Quenched free energy of a disordered Ising ladder

Ising spins ± sit on an infinite two-leg ladder. A step adds a rung, with weight u if its spins are equal or v if not, times x and y for equal spins along the first and second leg. Steps are independently of type A with (u, v) = (5, 1), B with (u, v) = (1, 5) or C with (u, v) = (1, 1), equally likely, and x = 2 and y = 4 throughout. Bound γ = lim ⟨ln Z⟩/N = −βf per step.

Bounds are rounded outwards (lower ones down, upper ones up), as are the least and greatest ratios below. Gaps come from the printed numbers.

The state is the last rung, parallel or opposite. From the old state (row) to the new (column), the transfer matrices are A = [45 6; 30 9], B = [9 30; 6 45] and C = [9 6; 6 9].

By Jensen, averaging Z itself bounds γ from above: (1/3)A + (1/3)B + (1/3)C = [21 14; 14 21] has the characteristic polynomial λ² − 42λ + 245 and top eigenvalue 35, so γ ≤ 3.5554. Multiplying each type's matrix by some c > 0 only adds ⟨ln c⟩ to γ, but can improve this annealed bound (Morita). Annealing shifts the types' frequencies to 0.42857, 0.42857 and 0.14286, and c = (1, 1, 3) counters that. It gives [27 18; 18 27], with eigenvalue 45, and subtracting (1/3) ln 3 leaves γ ≤ 3.4405. Such weights on runs of 2 and 3 steps give 3.438719 and 3.4386813. From below, ln Z is convex in the entries' logarithms, so each entry may be replaced by its geometric mean: [15.38978 10.25986; 10.25986 15.38978] has eigenvalue 25.6496, and γ ≥ 3.2445.

End the product of matrices with the column e = (1, 1), which doesn't change γ. A step M after the k steps W multiplies Z by a weighted mean of the ratios of WMe's components to We's, whatever came earlier. So the mean logarithms of the least and greatest ratio bound γ.
k = 0: Ae = (51, 39): 39 to 51; Be = (39, 51): 39 to 51; Ce = (15, 15): 15. So (2/3) ln 39 + (1/3) ln 15 ≤ γ ≤ (2/3) ln 51 + (1/3) ln 15, or 3.345 ≤ γ ≤ 3.524.
k = 1: AAe = (2529, 1881): 627/13 to 843/17; ABe = (2061, 1629): 687/17 to 543/13; ACe = (765, 585): 15; BAe = (1629, 2061): 687/17 to 543/13; BBe = (1881, 2529): 627/13 to 843/17; BCe = (585, 765): 15; CAe = (693, 657): 219/5 to 231/5; CBe = (657, 693): 219/5 to 231/5; CCe = (225, 225): 15. So 3.425 ≤ γ ≤ 3.452.
k = 2: AAAe = (125091, 92799): 49.334 to 49.463; AABe = (102519, 76491): 40.537 to 40.666; AACe = (37935, 28215): 15; ABAe = (85671, 67419): 41.386 to 41.568; ABBe = (99819, 79191): 48.432 to 48.614; ABCe = (30915, 24435): 15; ACAe = (35127, 26703): 2967/65 to 3903/85; ACBe = (33723, 25947): 3747/85 to 2883/65; ACCe = (11475, 8775): 15; BAAe = (79191, 99819): 48.432 to 48.614; BABe = (67419, 85671): 41.386 to 41.568; BACe = (24435, 30915): 15; BBAe = (76491, 102519): 40.537 to 40.666; BBBe = (92799, 125091): 49.334 to 49.463; BBCe = (28215, 37935): 15; BCAe = (25947, 33723): 3747/85 to 2883/65; BCBe = (26703, 35127): 2967/65 to 3903/85; BCCe = (8775, 11475): 15; CAAe = (34047, 32103): 3567/73 to 3783/77; CABe = (28323, 27027): 3147/77 to 3003/73; CACe = (10395, 9855): 15; CBAe = (27027, 28323): 3147/77 to 3003/73; CBBe = (32103, 34047): 3567/73 to 3783/77; CBCe = (9855, 10395): 15; CCAe = (10179, 10071): 1119/25 to 1131/25; CCBe = (10071, 10179): 1119/25 to 1131/25; CCCe = (3375, 3375): 15. The unrounded ratios give 3.4368 ≤ γ ≤ 3.4405.

Gaps are relative to the plain annealed bound's excess over the last row's midpoint, 0.117.
k | sequences | γ ≥ | γ ≤ | gap | time
2 | 27 | 3.4368 | 3.4405 | 3.2% | <0.01 s
3 | 81 | 3.43842 | 3.43894 | 0.44% | <0.01 s
4 | 243 | 3.438644 | 3.438717 | 0.062% | <0.01 s
5 | 729 | 3.438675 | 3.438686 | 0.0094% | <0.01 s
6 | 2,187 | 3.4386796 | 3.4386812 | 0.0014% | 0.02 s
7 | 6,561 | 3.43868028 | 3.43868050 | 0.00019% | 0.04 s

The periodic chain ABC = [13689 17226; 10746 13689] grows at 3.4048 per step, below γ. Long pure stretches, with eigenvalues 27 + 6√14, 27 + 6√14 and 15, give 3.5033, above γ.